Hydrogen in a hard sphere with a field gradient

In atomic units and without spin, H = ½p² − 1/r − 0.3(2z² − x² − y²) in the continuum ball r < 3, with ψ = 0 at its wall. Enclose E, the lowest level with L_z = 0 and even parity in z. Levels are counted within that sector.

Bounds are rounded outwards (lower ones and floors down, upper ones up). Gaps come from the printed numbers.

Split off U = −0.3(2z² − x² − y²), which is at least −5.4 in the ball. The rest separates, and local energies bound its first levels:
level | orbital | at least | with U = −5.4
1 | 1s | −0.424 | −5.824
2 | 2s | 1.111 | −4.289
3 | 3d | 1.292 | −4.108
4 | 5g | 3.237 | −2.163
5 | 3s | 3.734 | −1.666
6 | 4d | 3.909 | −1.491
7 | 7i | 5.689 | 0.289
8 | 6g | 7.028 | 1.628

Try f = (3 − r)Y(0, 0), where Y(ℓ, m) are normalized spherical harmonics with Condon–Shortley signs.
  (2z² − x² − y²)Y(0, 0) = r²[(2√5/5)Y(2, 0)], and ⟨r²⟩ = 18/7.
With ⟨½p²⟩ = 5/9 and ⟨1/r⟩ = 5/6, E ≤ 5/9 − 5/6 ≤ −0.277, and the variance is 0.9875. Temple's bound E ≥ ⟨H⟩ − variance/(ρ − ⟨H⟩) needs a floor ρ under level 2 but above ⟨H⟩, and −4.289 is too low.

To raise it, replace U by sU − 5.4(1 − s), so that every level rises with s. A floor ρ for one level then stays valid at larger s. There, each negative root of (H − ρ)v = μ(H − ρ)²v in a basis gives a floor ρ + 1/μ for one of the levels below (Lehmann). With 56 polynomials, and each s chosen beforehand from their Ritz values:
s | floor used | new floors, from level 1 | seconds, given the matrices
0.25 | 1.628 for level 8 | −4.488, −3.159, −2.728, −1.027, −0.497, −0.083, 1.429 | 0.01
0.45 | 1.429 for level 7 | −3.446, −2.351, −1.568, −0.154, 0.389, 1.115 | 0.005
0.6 | 1.115 for level 6 | −2.692, −1.750, −0.711, 0.492, 1.057 | 0.005
0.7 | 1.057 for level 5 | −2.209, −1.342, −0.150, 0.922 | 0.003
0.85 | 0.922 for level 4 | −1.527, −0.707, 0.669 | 0.003
1 | 0.669 for level 3 | −0.908, −0.033 | 0.003
With ρ = −0.033 as the floor for level 2, the single function f gives about −0.2778 − 0.9875/0.2448, so E ≥ −4.4. Three orthogonal functions, each normalized, do better:
function | row of H | row of H² | coefficient
(3 − r)Y(0, 0) | −0.2778, 0.4410, −0.8332 | 1.0647, 1.2247, −0.7343 | 5
(3 − r)(r − 3/2)Y(0, 0) | 0.4410, 1.1667, −0.8818 | 1.2247, 4.2598, −2.8085 | −1
r²(3 − r)Y(2, 0) | −0.8332, −0.8818, 0.7145 | −0.7343, −2.8085, 4.7905 | 1
That mixture has ⟨H⟩ ≈ −16.0422/27 ≈ −0.5942, ⟨H²⟩ ≈ 21.6948/27 ≈ 0.8035 and variance 0.450, so −1.40 ≤ E ≤ −0.59.

Lehmann's lower bound is Temple's for the best mixture. Here it and Ritz's upper bound use polynomials in r, x, y and z that vanish at the wall, and Δ ≈ 0.875 is the distance to level 2.
degree | functions | Lehmann from −0.033 | Ritz | gap/Δ | seconds, given the matrices
1 | 1 | −4.4 | −0.2 | 4.8 | 0.004
2 | 2 | −1.8 | −0.4 | 1.6 | 0.003
3 | 4 | −1.05 | −0.77 | 0.32 | 0.003
4 | 6 | −0.92 | −0.78 | 0.16 | 0.004
5 | 9 | −0.912 | −0.883 | 0.033 | 0.005
7 | 16 | −0.9080 | −0.9051 | 0.0033 | 0.004
9 | 25 | −0.90778 | −0.90738 | 4.6e-4 | 0.004
11 | 36 | −0.907537 | −0.907484 | 6.1e-5 | 0.004
14 | 56 | −0.907486717 | −0.907486617 | 1.1e-7 | 0.005
The first floor, −4.289, is below E itself.

The best function has ⟨2z² − x² − y²⟩ ≈ 4.94 (f has 0), and its largest weights are 0.5910 on Y(0, 0), 0.3650 on Y(2, 0), 0.0420 on Y(4, 0), 0.0019 on Y(6, 0) and 4.3e-5 on Y(8, 0) (uncertified).

Scaling the applied field:
factor | steps in s | level 2's floor before | after | lower | upper
0.1 | 1 | 0.571 | 1.064 | −0.42601 | −0.42600
0.3 | 1 | −0.509 | 0.825 | −0.44450 | −0.44449
0.7 | 5 | −2.669 | 0.278 | −0.58808 | −0.58807
1 | 6 | −4.289 | −0.033 | −0.90749 | −0.90748
1.3 | 8 | −5.909 | −0.207 | −1.45276 | −1.45275